Testing a trial state with one node for a well between two plateaus

A particle on the line has H = −d²/dx² + V with V = 9 tanh⁴x + (1/4) tanh³x + 36 tanh²x (ħ²/2m = 1). E₀ < E₁ < … are its levels. Put t = tanh x ∈ (−1, 1), so that t′ = 1 − t² and V = 9t⁴ + t³/4 + 36t², which tends to 179/4 on the left and 181/4 on the right. The state ψ = (t − 1/6)φ with φ = sech⁶x has as many nodes as the eigenfunction of E₁, and mean energy C. Prove or refute the claim E₁ ≤ C.

Bounds are rounded outwards (lower ones down, upper ones up), and C is rounded towards E₁. Gaps and percentages come from the rounded numbers as printed.

The variational principle covers the trial state only if it is orthogonal to the exact lowest state. Here ψ′/φ = −7t² + t + 1. Averaging over the normalized φ², (n + 12)⟨tⁿ⁺¹⟩ = n⟨tⁿ⁻¹⟩, so ⟨t⟩ = 0, ⟨t²⟩ = 1/13, ⟨t³⟩ = 0, ⟨t⁴⟩ = 1/65, ⟨t⁵⟩ = 0 and ⟨t⁶⟩ = 1/221. Then
  norm = ⟨t² − t/3 + 1/36⟩ = 1/13 + 1/36 = 49/468
  kinetic = ⟨49t⁴ − 14t³ − 13t² + 2t + 1⟩ = 49/65 − 1 + 1 = 49/65
  potential = ⟨9t⁶ − 11t⁵/4 + 217t⁴/6 − 1727t³/144 + t²⟩ = 9/221 + 217/390 + 1/13 = 4469/6630
so C = (49/65 + 4469/6630)/(49/468) = 56802/4165 < 13.6380.

Let ξ = P exp(−∫W dx) have one node. States that vanish at ξ's node form a subspace of codimension one, on which Barta's argument works on each side, so E₁ ≥ inf U with U = Hξ/ξ = V + W′ − W² + (2WP′ − P″)/P. W is chosen to cancel the pole, and primes mean d/dx. Take P = t and W = 39t/8. Then
  2WP′ − P″ = 47t/4 − 47t³/4 = (47/4 − 47t²/4)t
  V + W′ − W² = 9t⁴ + t³/4 + 471t²/64 + 39/8
  U = 9t⁴ + t³/4 − 281t²/64 + 133/8
  U − 321/20 = 9t⁴ + t³/4 − 281t²/64 + 23/40 = 9(t² + t/72 − 1/4)² + (31/288)(t + 9/31)² + 17/4960 ≥ 0
so E₁ ≥ 321/20 = 16.05. That exceeds C, so the claim is false.

A second Ritz value is always an upper bound. Take φ = sech⁵x and the orthogonal χ = tφ. Matrix elements are taken as (g, Hh) = ∫(g′h′ + Vgh). Averaging over the normalized φ², (n + 10)⟨tⁿ⁺¹⟩ = n⟨tⁿ⁻¹⟩, so ⟨t⟩ = 0, ⟨t²⟩ = 1/11, ⟨t³⟩ = 0, ⟨t⁴⟩ = 3/143, ⟨t⁵⟩ = 0 and ⟨t⁶⟩ = 1/143. Then
  (φ, Hφ) = ⟨9t⁴ + t³/4 + 61t²⟩ = 27/143 + 61/11 = 820/143
  (φ, Hχ) = ⟨9t⁵ + t⁴/4 + 66t³ − 5t⟩ = 3/572
  (χ, Hχ) = ⟨9t⁶ + t⁵/4 + 72t⁴ − 12t² + 1⟩ = 9/143 + 216/143 − 12/11 + 1 = 212/143
  ‖χ‖² = ⟨t²⟩ = 1/11
The Ritz values solve (E − 820/143)(E − 212/13) = 9/29744, so E₀ ≤ 1576/143 − √((756/143)² + 9/29744) < 5.7343 and E₁ ≤ 1576/143 + √((756/143)² + 9/29744) < 16.3078.

So 16.0500 ≤ E₁ ≤ 16.3078, a gap of 2.4% of the spacing E₁ − E₀ (10.6). Numerically (uncertified) E₁ ≈ 16.30518. On the same scale the lower bound misses it by 2.4%, and the upper by 0.025%.